Certified bond orders and spin densities of the anion of 1,4-dihydropyrazine in the Hubbard model

The neutral parent is C₄H₆N₂, with the SMILES C1=CNC=CN1. Its six heavy atoms, numbered in that order, have one π orbital each, and the six bonds are 1–2–3–4–5–6 and 1–6. The Hamiltonian is H = −t Σ hᵢⱼ + Σ εᵢnᵢ + U Σ nᵢ↑nᵢ↓, where hᵢⱼ = Σσ (c†ᵢσ cⱼσ + h.c.) hops along a bond. Here t = 1 and U = 1.5, so energies are in units of t. The site energy εᵢ is −2.25 on nitrogens 3 and 6, and 0 elsewhere.

Consider the lowest state of this finite lattice model with nine π electrons and total spin S = Sᶻ = 1/2, or the equal mixture if there are several. We bound its expectation values of nine local operators X, such as h₁₂, Sᶻ₁, n₁↑n₁↓ and S₁·S₂. A bond's order is ⟨hᵢⱼ⟩/2.

Bounds are rounded outwards (lower ones down, upper ones up). Ratios and percentages come from the printed numbers.

The Hückel levels are −3.171, −2.779, −1, −0.079, 1 and 1.529, so nine free electrons leave an open shell, with one in the orbital at 1. Atom by atom, the frontier orbital is (0.50, −0.50, 0, 0.50, −0.50, 0) at 1. A numerical eigenvector of spin 1/2 over 90 determinants shows that the lowest doublet has ⟨H⟩ ≤ −8.0447, against −7.9410 for the best determinant found, a correlation energy of 0.1037. So that doublet's ⟨X⟩ lies between the least and greatest values over all moments that obey its ceiling on ⟨H⟩, make ⟨A†B⟩ a positive semidefinite matrix, and have ⟨A†Z⟩ = 0 for Z = Σnᵢ − 9 and the total Sᶻ − 1/2 and S⁺. Operators that lead to an impossible sector are set to annihilate the state. They are also invariant under the four permutations of the atoms that preserve H. A and B run over 1, cᵢσ, nᵢ, nᵢ↑nᵢ↓, cᵢ↑cᵢ↓ and the spins Sᵢ and the families below, together with adjoints, spin-rotated images and i ↔ j.

level | added | moments | ⟨H⟩ ≥ | room under the ceiling | room/correlation energy | seconds for all X
1 | nᵢ↓cᵢ↑ on the 6 atoms | 100 | −8.1793 | 0.1346 | 130% | 2.7
2 | Sᶻᵢcⱼ↑ + S⁻ᵢcⱼ↓ on the 6 bonds | 188 | −8.0722 | 0.0275 | 27% | 5.5
3 | Sᶻᵢcₖ↑ + S⁻ᵢcₖ↓ on the 6 pairs i, k two bonds apart; nᵢcⱼ↑ on the 6 bonds; c†c and cc on all 15 pairs (the D, Q and G conditions) | 639 | −8.0449 | 0.0002 | 0.19% | 83
4 | stationarity conditions, ⟨[H, A†B]⟩ = 0, true of any eigenstate, for A and B of the form cᵢ↑ or nᵢ↓cᵢ↑ | 643 | −8.0449 | 0.0002 | 0.19% | 73

Each end of each interval on ⟨X⟩ has its own verified certificate.

X | free electrons | level 1 | level 2 | level 3 | level 4 | symmetry-averaged trial state
h₁₂ | 1.377 | [1.10, 1.40] | [1.218, 1.357] | [1.3104, 1.3194] | [1.3147, 1.3151] | 1.3149
h₁₆ | 0.464 | [0.34, 0.61] | [0.438, 0.555] | [0.4862, 0.4951] | [0.4905, 0.4908] | 0.4906
h₁₂ − h₁₆ | 0.913 | [0.53, 1.04] | [0.67, 0.91] | [0.8163, 0.8322] | [0.8239, 0.8245] | 0.8243
Sᶻ₁ | 0.125 | [0.096, 0.147] | [0.114, 0.137] | [0.1265, 0.1274] | [0.1269, 0.1270] | 0.1270
Sᶻ₃ | 0.000 | [−0.044, 0.057] | [−0.023, 0.022] | [−0.0048, −0.0030] | [−0.0040, −0.0039] | −0.0039
n₁↑n₁↓ | 0.414 | [0.308, 0.414] | [0.360, 0.405] | [0.3859, 0.3894] | [0.3876, 0.3877] | 0.3876
n₃↑n₃↓ | 0.881 | [0.760, 0.936] | [0.814, 0.894] | [0.8580, 0.8640] | [0.8609, 0.8611] | 0.8610
S₁·S₂ | −0.154 | [−0.37, 0.40] | [−0.225, −0.156] | [−0.1961, −0.1914] | [−0.1938, −0.1936] | −0.1937
S₁·S₆ | −0.020 | [−0.23, 0.23] | [−0.037, 0.000] | [−0.0212, −0.0193] | [−0.0205, −0.0200] | −0.0202

Level 1 proves that bond 1–2 has a higher order than 1–6. Level 2 proves that the interaction lowers ⟨n₁↑n₁↓⟩ and that the interaction lowers ⟨S₁·S₂⟩. Level 3 proves that the spin density on atom 3 is negative. Subtracting level 4's intervals of h₁₂ and h₁₆ would give [0.8239, 0.8246], 1.17 times as wide as bounding the difference itself.

A worse trial state raises the ceiling. At level 3 the interval for h₁₆ then grows like this:

ceiling raised by | room | interval | width/√room
0 | 0.0002 | [0.4862, 0.4951] | 0.63
0.0002 | 0.0004 | [0.4840, 0.4972] | 0.66
0.0005 | 0.0007 | [0.4816, 0.4995] | 0.68
0.002 | 0.0022 | [0.4742, 0.5066] | 0.69

From the first row to the third, the width goes as the room to the power 0.56, near the ½ expected if the least energy at fixed ⟨X⟩ is quadratic in ⟨X⟩.